16 spin-polarized fermions on Haldane's sphere at 2l = 37 with dipolar repulsion

N = 16 spin-polarized fermions share the 38 orbitals of one Landau level on a sphere, a finite shell with l = 37/2. That is one flux quantum above the value 2l = (5/2) N − 4 of Jain's ν = 2/5 state. With n_m the number of pairs of angular momentum 2l − m (m odd), and Haldane's pseudopotentials V_m as coefficients,
H = 2.3648 n₁ + 0.308 n₃ + 0.1406 n₅ + 0.0866 n₇ + 0.0613 n₉ + 0.0471 n₁₁ + 0.0383 n₁₃ + 0.0323 n₁₅ + 0.0281 n₁₇ + 0.025 n₁₉ + 0.0227 n₂₁ + 0.0209 n₂₃ + 0.0196 n₂₅ + 0.0185 n₂₇ + 0.0177 n₂₉ + 0.0171 n₃₁ + 0.0167 n₃₃ + 0.0165 n₃₅ + 0.0164 n₃₇.
These are the rounded values for 10/r³ in the n = 0 Landau level, with r the chord in magnetic lengths ℓ and radius √(37/2). There is no neutralizing background. Bound the ground-state energy E.

Bounds are rounded outwards (lower ones down, upper ones up), and the certificate's constant down. Gaps come from the printed numbers.

The 19 numbers n_m ≥ 0 sum to 120. Spread evenly over the pair states they give 38.02, the mean energy of all 2.2×10¹⁰ states. The occupations 10000011111100000000011111100000001110 of the L_z orbitals give E ≤ 25.01. An unrestricted determinant (0.3 s) gives E ≤ 22.58. Gaps to the best upper bound are given as shares of the 15.44 gained below that mean.

Minimizing ⟨H⟩ over mean n_m, under conditions that every state obeys, bounds E from below. The rank-k density multipole has the square G_k = 16 + 2 Σ R_k(m) n_m ≥ 0, where the 6j symbol in R_k(m) = 38(−1)^m{37/2 37/2 37−m; 37/2 37/2 k} makes it a polynomial in x = (37 − m)(38 − m)/721.5 − 1: R₁ = x, R₂ = (1443 x² + 2 x − 481)/960.
With G₁ alone, the minimum 5.35 has n₁₁ ≈ 86.35 and n₁₃ = 572/17, where R₁ ≈ −0.027, −0.168 and G₁ = 0. Dually, with rounded multipliers, every V_m ≥ 0.0487 + 0.0622 R₁, and Σ R_k n_m ≥ −8, so E ≥ 120·0.0487 − 8·0.0622 ≥ 5.34.
With G₁ and G₂ alone, the minimum 7.56 has n₇ ≈ 59.96, n₉ ≈ 30.84 and n₃₇ ≈ 29.20, where R₂ ≈ −0.375, −0.477, 1.000 and G₁ = G₂ = 0. Dually, again with rounded multipliers, every V_m ≥ 0.0748 + 0.1177 R₁ + 0.0593 R₂, so E ≥ 120·0.0748 − 8·0.1770 ≥ 7.56.
With G₁, …, G₃ alone, the minimum 9.72 has n₅ ≈ 55.97, n₇ ≈ 6.23, n₁₉ ≈ 2.65 and n₂₁ ≈ 55.15, where R₃ ≈ −0.449, −0.378, 0.427, 0.333 and G₁ = G₂ = G₃ = 0.
With G₁, …, G₄ alone, the minimum 11.40 has n₃ ≈ 14.29, n₅ ≈ 36.56, n₁₅ ≈ 14.04, n₁₇ ≈ 43.08 and n₃₇ ≈ 12.03, where R₄ ≈ −0.435, −0.241, 0.081, −0.142, 1.000 and G₁ = G₂ = G₃ = G₄ = 0.
Each row gives the bound, and the multipole that its minimum violates most, both from unrounded n_m.
conditions | E ≥ | gap | worst multipole | time
G_k, k ≤ 1 | 5.35 | 112% | G₂ = −101 | 1 ms
G_k, k ≤ 2 | 7.56 | 97% | G₃ = −99 | 1 ms
G_k, k ≤ 3 | 9.72 | 83% | G₄ = −58 | 3 ms
G_k, k ≤ 4 | 11.40 | 72% | G₅ = −37 | 5 ms
G_k, k ≤ 5 | 11.92 | 69% | G₁₆ = −20 | 7 ms
G_k, k ≤ 6 | 11.92 | 69% | G₁₆ = −20 | 5 ms
G_k, k ≤ 8 | 11.92 | 69% | G₁₆ = −20 | 6 ms
G_k, k ≤ 10 | 11.94 | 69% | G₂₁ = −16 | 7 ms
G_k, k ≤ 12 | 11.94 | 69% | G₂₁ = −16 | 9 ms
G_k, k ≤ 16 | 11.95 | 69% | G₁₇ = −16 | 20 ms
G_k, k ≤ 20 | 11.96 | 69% | all ≥ 0 | 50 ms

A rounded certificate for the full linear program subtracts
0.17 G₁ + 0.166 G₂ + 0.116 G₃ + 0.057 G₄ + 0.017 G₅ + 0.001 G₁₅ + 0.003 G₁₆ + 0.002 G₁₇
from H, leaving the constant −8.51200 and pair energies ≥ 0.17014. So E ≥ 120·0.17014 − 8.51200 ≥ 11.90. The best trial state's excess of 10.68 over that sits, by unrounded values, in n₁ (83%), G₃ (5%), G₂ (4%) and G₄ (3%), with the other 5% in smaller terms. The unrounded certificate, which isn't printed, proves the stronger 11.96.

For cubic O, O†O + OO† has no three-body part, so it constrains the n_m too. Its positivity for O = a†a†a† (T1: 51 blocks up to 6×6, 0.2 s) gives 12.20 (gap 67%). Adding O = a†a†a (T2: 55 blocks up to 19×19, 0.5 s) gives 15.52 (gap 46%). In all, 15.52 ≤ E ≤ 22.58, with the lower bound from the run with T2, whose own certificate isn't printed.

The mean n_m for m ≤ 19 at each optimum, and the structure factor from all the unrounded n_m (uncertified):
m | x | spread evenly | linear program | + T1, T2 | best trial
1 | 0.85 | 12.46 | 0 | 1.66 | 5.31
3 | 0.65 | 11.78 | 20.59 | 22.36 | 15.78
5 | 0.46 | 11.10 | 23.43 | 11.29 | 13.97
7 | 0.29 | 10.41 | 0 | 5.81 | 7.98
9 | 0.13 | 9.73 | 0 | 8.27 | 7.38
11 | −0.03 | 9.05 | 10.10 | 12.35 | 9.87
13 | −0.17 | 8.36 | 16.98 | 10.66 | 11.14
15 | −0.30 | 7.68 | 16.65 | 8.77 | 9.74
17 | −0.42 | 7.00 | 6.23 | 6.04 | 7.10
19 | −0.53 | 6.32 | 0 | 5.11 | 5.00
G_k/16 for k = 1, …, 12, linear program: 0, 0, 0, 0, 0, 0.69, 4.14, 0.94, 0.20, 1.04, 0.66, 1.06.
+ T1, T2: 0.00, 0.04, 0.11, 0.22, 0.37, 0.71, 2.03, 1.81, 1.19, 0.86, 0.64, 0.49.
Best trial: 0.05, 0.15, 0.28, 0.41, 0.53, 0.76, 1.82, 0.93, 0.80, 0.78, 0.73, 0.68.

Adding ⟨H⟩ ≤ 22.58 and extremizing each quantity proves that every ground state has 1.65 ≤ ⟨n₁⟩ ≤ 5.78, 8.66 ≤ ⟨n₃⟩ ≤ 23.51, 2.50 ≤ ⟨G₇⟩ ≤ 45.44 and G₁ ≤ 13.2. As L(L + 1) = 360.75 G₁, its angular momentum is L ≤ 68, out of a possible 176.